Ground state of 28 particles with the Coulomb repulsion 1/r on an open cylinder

28 identical classical particles lie on the cylinder ρ = 1, 0 ≤ z ≤ 2 (ρ is the distance from the z axis). Each of the 378 pairs adds v = 1/r, with r the straight-line distance. Enclose the lowest energy E₀ over all configurations.

Bounds, including the cost of any other n, are rounded outwards (lower ones down, upper ones up). Gaps come from the printed bounds.

The tangent in r² at r = 2.04 gives v ≥ 0.73529 − 0.058896r² (rounded outwards). All points lie in a ball of squared radius 2, so Σ_pairs r² ≤ 1568, and E₀ ≥ 185.5. A regular 28-gon at ρ = 1 has the distances 0.224, 0.445, 0.661, 0.868, 1.064, 1.247, 1.414, 1.564, 1.693, 1.802, 1.888, 1.95, 1.987, 2. Unrounded, they give v = 4.47, 2.25, 1.51, 1.15, 0.940, 0.802, 0.707, 0.640, 0.591, 0.555, 0.530, 0.513, 0.503, 0.500, so E₀ ≤ 432.

The best of 600 numerical descents (point group Cs), with its particles grouped by place on the meridian, and with distances and energies from the unrounded positions:
particles | ρ | z | azimuths φ (°) | nearest r | Σv within
11 | 1 | 0 | 0 33 65 98 131 164 196 229 262 295 327 | 0.563 | 48.576
6 | 1 | 1 | 28 88 148 209 269 329 | 1 | 10.964
11 | 1 | 2 | 0 33 65 98 131 164 196 229 262 295 327 | 0.563 | 48.576
Pairs between rows add 42.414 (1 with 2), 50.495 (1 with 3), 42.414 (2 with 3). The total, verified and rounded up, gives E₀ ≤ 243.439.

Let K(x, x′) = Σ_m K_m(s, s′) cos m(φ − φ′), s being the place on the meridian. If each K_m is a positive semidefinite form in a few functions of s, then Σ_ij K, with i = j included, is a sum of squares. Subtracting it and sharing the one-body terms among the pairs gives E₀ ≥ 378 min [v − 2K(x, x′) + W(x) + W(x′)] with W = −K(x, x)/27. With functions adapted to the trial configuration above, a semidefinite program picks K at sampled positions, and the minimum is then bounded rigorously on small cells that cover all positions. Its dual, the relaxed optimum, is a pair distribution that no configuration need have. The table gives its (uncertified) particle count and mean z in zones cut midway between the rows above. Gaps are relative to 28a|v′(a)| = 49.7, with a = 0.563 the median nearest distance.
functions for m = 0, 1, … | relaxed optimum | lower bound | gap | seconds
4 3 2 1 | 12.81 at ≈0, 2.4 at 1, 12.79 at 2 | 221.8 | 44% | 5.0
5 4 3 3 3 | 11.53 at ≈0, 4.92 at 1, 11.55 at 2 | 236.57 | 14% | 5.1
7 6 5 5 4 4 3 1 | 11.02 at ≈0, 5.95 at 1, 11.03 at 2 | 242.13 | 2.6% | 6.1
9 8 8 7 7 7 6 5 4 3 3 | 10.8 at ≈0, 6.4 at 1, 10.8 at 2 | 243.380 | 0.12% | 10
11 10 9 9 9 9 8 8 7 6 5 4 3 | 10.81 at ≈0, 6.38 at 1, 10.81 at 2 | 243.385 | 0.11% | 15

A harmonic costs nothing on a thin ring where its own sum vanishes. On the trial's first row of 11, the unrounded angles give Σ_ij cos m(φ − φ′) = 4×10⁻⁷, 0, 0, 1×10⁻⁹, 0.0004, 0.0006, 2×10⁻⁹, 0, 0, 4×10⁻⁵, 121, 5×10⁻⁵ for m = 1 to 12. Of the best kernel's gap of 0.054 (with shares from unrounded values), 62% is the trial's Σ_ij K, led by m = 0 (61%). Passing from sampled positions to whole cells loses 20%, and the rest is pairs above the minimum.

The number n of particles with 0.5 < z < 1.5 is 6 in the trial and 6.38 in the best kernel's relaxed optimum. Once n is fixed, pairs with two, one or no particles there can have separate minima. For n = 6 a new kernel gives 15 × 0.600956 + 132 × 0.644273 + 231 × 0.646614 ≥ 243.426. One more kernel is made for n = 0 to 5 together and one for n = 7 to 28 together (31 s in all), and each n takes the best bound from any kernel, the earlier ones included:
n | E, at least
0 to 3 | 244.548
4 | 244.135
5 | 243.694
6 | 243.426
7 | 243.488
8 | 243.858
9 to 28 | 244.238
Every ground state thus has n = 6, and any other n costs at least 0.049 more. In all, 243.426 ≤ E₀ ≤ 243.439, a gap of 0.026% against the tangent's 117%.